The Ising ferromagnet in a field on a three-dimensional net with coordination 6, from its Lee–Yang zeros

The infinite net has sites A, B and C in each cell (r₁,r₂,r₃). The bonds are A–A(1,0,0), A–B(1,0,0), A–B(0,−1,0), A–C, A–C(0,0,−1), B–B(1,0,0), B–C, B–C(0,0,−1), C–C(1,0,0) and their translates, where a bare letter means cell 0. Relative to all spins up, each bond of unlike spins has weight u = e^(−2βJ) = 3/5, and each down spin z = e^(−2βh) = 1/4. Bound p = lim (ln Z)/N per site.

Bounds, including that on the zeros' angle, are rounded outwards (lower ones down, upper ones up). Gaps come from the printed numbers.

By Lee and Yang all zeros lie at z = e^(iθ), so p is the mean of g(x) = ½ ln(9/16 + (1/4)x) over x = 2 − 2cos θ in [0, 4], and g's derivatives alternate in sign. The cluster expansion p = Σ bₖzᵏ gives cₖ = ⟨cos kθ⟩ = −k bₖ, and then ⟨x⟩ = 2 − 2c₁, ⟨x²⟩ = 6 − 8c₁ + 2c₂, and so on.

A cell has three sites of coordination 6, nine bonds, no triangles and 13 four-rings. Expanding the density of down spins on Weitz's tree of self-avoiding walks gives:
b₁ = u⁶, so c₁ ≈ −0.04666
b₂ = 3u¹⁰ − (7/2)u¹², so c₂ ≈ −0.02104
b₃ = 15u¹⁴ − 36u¹⁶ + (64/3)u¹⁸, so c₃ ≈ −0.01130
b₄ = (13/3)u¹⁶ + (233/3)u¹⁸ − (641/2)u²⁰ + (1199/3)u²² − (1937/12)u²⁴, so c₄ ≈ −0.007552
b₅ = (8/3)u¹⁸ + (160/3)u²⁰ + (1046/3)u²² − (7804/3)u²⁴ + (15884/3)u²⁶ − (13424/3)u²⁸ + (20653/15)u³⁰, so c₅ ≈ −0.005361
b₆ = (11/3)u²⁰ + (142/3)u²² + 418u²⁴ + (2929/3)u²⁶ − (38433/2)u²⁸ + (177530/3)u³⁰ − 79676u³² + (152858/3)u³⁴ − (38047/3)u³⁶, so c₆ ≈ −0.004036
The next cₖ are about −0.00313, −0.00248.

For k = 0, 1, …, the moments mₖ = ⟨xᵏ⟩ begin 1, 32708/15625, then about 6.33116, 21.1698, 74.2127, 267.422. The means of (4 − x)xᵏ begin 29792/15625, then about 2.04208, 4.15489, 10.4663, 29.4293. These means, and the rules and series below, use the unrounded cₖ.

A Gauss, Radau or Lobatto rule replaces the spectrum by a few weighted nodes with the same moments up to order K, fixing none, one or both ends of x's range as nodes. The others are the roots of a polynomial that is orthogonal under the weight which vanishes at those ends. The rule integrates a Hermite interpolant of g, whose remainder has one sign, so rules with a node at 0 give lower bounds and the others upper bounds.
K = 1: Lobatto gives 0.4767 g(0) + 0.5233 g(4) ≈ −0.1371 + 0.1168, so p ≥ −0.021.
   Gauss gives g(2.093), so p ≤ 0.042.
K = 2: Radau gives 0.3079 g(0) + 0.6921 g(3.024) ≈ −0.089 + 0.096, so p ≥ 0.007.
   Radau gives 0.65097 g(1.0710) + 0.3490 g(4) ≈ −0.0605 + 0.0779, so p ≤ 0.018.
K = 3: Lobatto gives 0.22576 g(0) + 0.51067 g(2.0346) + 0.26357 g(4) ≈ −0.06495 + 0.01755 + 0.05881, so p ≥ 0.0114.
   Gauss, from the roots of x² − 4.0615x + 2.1708, gives 0.4776 g(0.6332) + 0.52239 g(3.4283) ≈ −0.07818 + 0.09151, so p ≤ 0.0134.
K = 4: Radau, from the roots of x² − 5.0389x + 5.1270, gives 0.17752 g(0) + 0.40169 g(1.4146) + 0.42079 g(3.6243) ≈ −0.05107 − 0.01759 + 0.08085, so p ≥ 0.01219.
   Radau, from the roots of x² − 3.05743x + 1.09543, gives 0.37511 g(0.41447) + 0.41394 g(2.6430) + 0.21095 g(4) ≈ −0.07620 + 0.04171 + 0.04707, so p ≤ 0.01258.

Gaps are relative to the last row's midpoint, p ≈ 0.0124.
K | p ≥ | p ≤ | gap/p
5 | 0.012349 | 0.012429 | 0.65%
6 | 0.012380 | 0.012398 | 0.15%
7 | 0.0123871 | 0.0123909 | 0.031%
8 | 0.01238860 | 0.01238944 | 0.0068%
These rules and 8 exact moments took 4 s. Up to K = 1 the lower rules don't beat the trivial p ≥ 0. The cluster expansion begins with about 0.011664 + 0.00065757 + 5.8832×10⁻⁵ + 7.3748×10⁻⁶ ≈ 0.01239. Over a range of z, until the bounds grow wide, K = 8 gives:
z | p ≥ | p ≤
1/10 | 0.004774 | 0.004775
1/4 | 0.012388 | 0.012390
1/2 | 0.02639 | 0.02680

The magnetization is M = ⟨(15/16)/(9/16 + (1/4)x)⟩. That function's derivatives have the opposite signs, so the K = 8 rules swap sides and give 0.973609 ≤ M ≤ 0.973625. The lowest node of the upper rule for p, x = 0.131, proves that zeros come within 0.364 radians of z = 1.